Dicke model of 4 qubits with a direct dipole coupling

N = 4 qubits with Pauli matrices X, Y, Z couple to an untruncated mode through q = a + a† and y = ΣXᵢ/√N. In units of a's quantum,
H = a†a + 0.25ΣZᵢ + qy + 0.25y².
Enclose the ground energy E over all spin sectors, and ⟨q²⟩.

Bounds are rounded outwards (lower ones down, upper ones up), and product states' energies are rounded up. Gaps come from the printed numbers.

With |A|² = A†A, a†a = |a − a†|²/4 + q²/4 − 1/2, so the commuting coordinates x = (q, y) have the potential xᵀKx/4, with K = [1, 2; 2, 1]. The qubits' splitting is Δ = 0.5. If their total spin were an oscillator (Holstein–Primakoff), the squared frequencies would be the eigenvalues of diag(1, 0.5)(K + diag(0, 0.5)), so z² − 1.75z − 1.25 = 0 and z ≈ −0.545, 2.29. A negative root means that ⟨X⟩ = 0 is unstable at large N, so there is no estimate. A product state with ⟨X⟩ = 0.988, and each mode in its best Gaussian state, gives E ≤ −3.07692. Ritz's method on 405 permutation-symmetric states about ⟨X⟩ = 0 gives E ≤ −3.08374, a gain of C ≈ 0.00682.

From below, subtract |A|²/4 for one operator A on each mode and each qubit, as if the ground state were a Gaussian in x.
For a: A = (a − a†) + 0.983q + 1.962y. Its commutator leaves (0.983 − 1)/2 = −0.0085.
For a qubit: A = −icY + 1.733(X − y/√4) + (0.18q + 0.384y)/√4. Its own X has the weight 1.733 + (0.384 − 1.733)/4 = 1.39575, so c = 0.5/1.39575 ≈ 0.35823 makes the commutator supply 0.25Z. In the sum over the group, Σ(X − y/√N)² = N − y² and its cross terms cancel, so the group costs 4(c² + 1.733²)/4 ≤ 3.13162.
Let W's rows be the linear forms in x that end each A. What is left of K is
K + diag(0, 1.733²) − WᵀW = [0.001311, 0.002234; 0.002234, 0.006389].
That is positive semidefinite, with the nonzero pivots 0.0013, 0.0026, so E ≥ −0.0085 − 3.13162 = −3.14012.

With more digits, and with parts of W left out:
restriction | lower bound | gap/C | time
no x in the mode's A (adiabatic) | −3.578 | 72 | 9 ms
W diagonal | −3.631 | 80 | 10 ms
no q in the qubits' A | −3.148 | 9.4 | 9 ms
no y in the mode's A | −3.562 | 70 | 9 ms
no restriction | −3.13720 | 7.8 | 9 ms

Re-optimized squares give H + 0.05q² ≥ −2.45896 and H − 0.05q² ≥ −4.15726. Subtracting E ≤ −3.08374 and dividing shows 12.4956 ≤ ⟨q²⟩ ≤ 21.4704 in the ground state, where a's vacuum has 1.

With one thing changed, and C taken afresh in each row:
change | product state's ⟨X⟩ | its energy | oscillator estimate | E | gap/C
mode–qubit couplings × 0.25 | 0 | −0.7500 | −0.8374 | [−0.8349, −0.8333] | 0.019
× 0.5 | 0 | −0.7500 | −0.9208 | [−0.9247, −0.9219] | 0.016
× 0.75 | 0.943 | −1.416 | unstable | [−1.543, −1.462] | 1.8
× 1.5 | 0.998 | −8.0302 | unstable | [−8.0541, −8.0312] | 23
× 2 | 0.999 | −15.0142 | unstable | [−15.0293, −15.0166] | 5.3
each N × 4 | 0.987 | −12.3264 | unstable | [−12.3760, −12.3334] | 6.1
each N × 20 | 0.986 | −61.6597 | unstable | [−61.7067, −61.6667] | 5.7